Quantum Max Cut on a graph with 5 vertices and 8 edges, with weights

On 5 qubits, hᵢⱼ = (1 − SWAPᵢⱼ)/2 projects on a singlet. Bound the top eigenvalue λ of Σ w hᵢⱼ over the 8 edges:
w = 3 on 1–5
w = 2 on 2–3, 2–4, 3–4
w = 1 on 1–2, 1–4, 3–5, 4–5

Bounds are rounded outwards (lower ones down, upper ones up). Percentages come from the printed bounds, and the share of λ that the matching achieves is rounded down.

Any state's score bounds λ from below. A maximum cut, {1,3,4} | {2,5}, misses 1–4, 3–4, and scores 10/2 as a product state. Singlets on the matching 1–5, 2–3 leave 1/4 on the other edges, and score 5 + 8/4 = 7.

From above, a star of d edges has Σh ≤ (d+1)/2, so the positive parts of 2⟨h⟩ − 1 form a fractional matching. Its dual, yᵢ + yⱼ ≥ w with y = 3 on {5} and 1 on {2,3,4} (0 elsewhere), gives λ ≤ (13 + 6)/2 = 9.5.

Squares of Hermitian operators are nonnegative, and expand by h² = h and {hᵢⱼ, hᵢₖ} = (hᵢⱼ + hᵢₖ − hⱼₖ)/2. Images are under (1 5)(2 3).
  (4 − 2h₁₂ − h₁₄ − 3h₁₅)² = 16 − 8h₁₂ − 4.5h₁₄ − 10.5h₁₅ − h₂₄ − 3h₂₅ − 1.5h₄₅, weight 13, 2 images
  (9 − 4h₁₂ − 2h₁₄ − 7h₁₅)² = 81 − 38h₁₂ − 21h₁₄ − 56h₁₅ − 4h₂₄ − 14h₂₅ − 7h₄₅, weight 5, 2 images
  (4 − 2h₁₂ − 3h₂₃ − h₂₄)² = 16 − 8h₁₂ − 10.5h₂₃ − 4.5h₂₄ − 3h₁₃ − h₁₄ − 1.5h₃₄, weight 2, 2 images
  (3 − 2(h₁₄ + h₁₅ + h₄₅))² = 9 − 6(h₁₄ + h₁₅ + h₄₅), weight 15
  (3 − 2(h₂₃ + h₂₄ + h₃₄))² = 9 − 6(h₂₃ + h₂₄ + h₃₄), weight 96
The weighted sum is ≥ 0, with constant 2×13×16 + 2×5×81 + 2×2×16 + 15×9 + 96×9 = 2289. Dropping non-edges, each coefficient of −h should reach 310w:
  1–2, 3–5: 13×8 + 5×38 + 2×8 = 310
  1–4, 4–5: 13×4.5 + 13×1.5 + 5×21 + 5×7 + 2×1 + 15×6 = 310
  1–5: 2×13×10.5 + 2×5×56 + 15×6 = 923, short by 7
  2–3: 2×2×10.5 + 96×6 = 618, short by 2
  2–4, 3–4: 13×1 + 5×4 + 2×4.5 + 2×1.5 + 96×6 = 621
Since h ≤ 1, λ ≤ (2289 + 9)/310 < 7.4130.

Diagonalization certifies 7.18614 ≤ λ ≤ 7.18615. Measured from the lower end, the stars are 32% off and these squares 3.2%. At level k of a hierarchy, a semidefinite program finds the best sum of squares of degree-k polynomials in Paulis or swaps:
  Pauli level 1 (6 moments): λ ≤ 9.1360, 27% off
  swap level 1 (15 moments): λ ≤ 7.2879, 1.4% off
  Pauli level 2 (15 moments): λ ≤ 7.2241, 0.53% off
  swap level 2 (15 moments): λ ≤ 7.18615, <0.001% off

Uncertified ⟨h⟩ at swap level 1 (in brackets, the top eigenstate), for one edge of each symmetry class: 0.50 (0.45) on 1–2, 0.27 (0.24) on 1–4, 0.92 (0.95) on 1–5, 0.79 (0.95) on 2–3, 0.35 (0.26) on 2–4. The relaxation puts 4.080 on the 10 pairs within {1…5}, where a total spin ≥ 1/2 allows (5 − 1)(5 + 3)/8 = 4. That constraint alone gives 7.1942, closing 92% of the gap.

Total spin 5/2 scores 0. For each lower total spin S, the top eigenvalue, and its bound from swap level 1 with ⟨hS²⟩ = S(S+1)⟨h⟩ imposed:
  S = 3/2, irrep [4,1], dimension 5 − 1 = 4: x/2 ≈ 4.309, where x² − 15x + 55 = 0; bound 4.310
  S = 1/2, irrep [3,2], dimension 10 − 5 = 5: x/2 ≈ 7.186, where x² − 23x + 124 = 0; bound 7.187
Only S = 1/2 has a bound reaching λ.

By the printed squares alone, the matching achieves 7/7.4130 ≥ 94.4% of λ.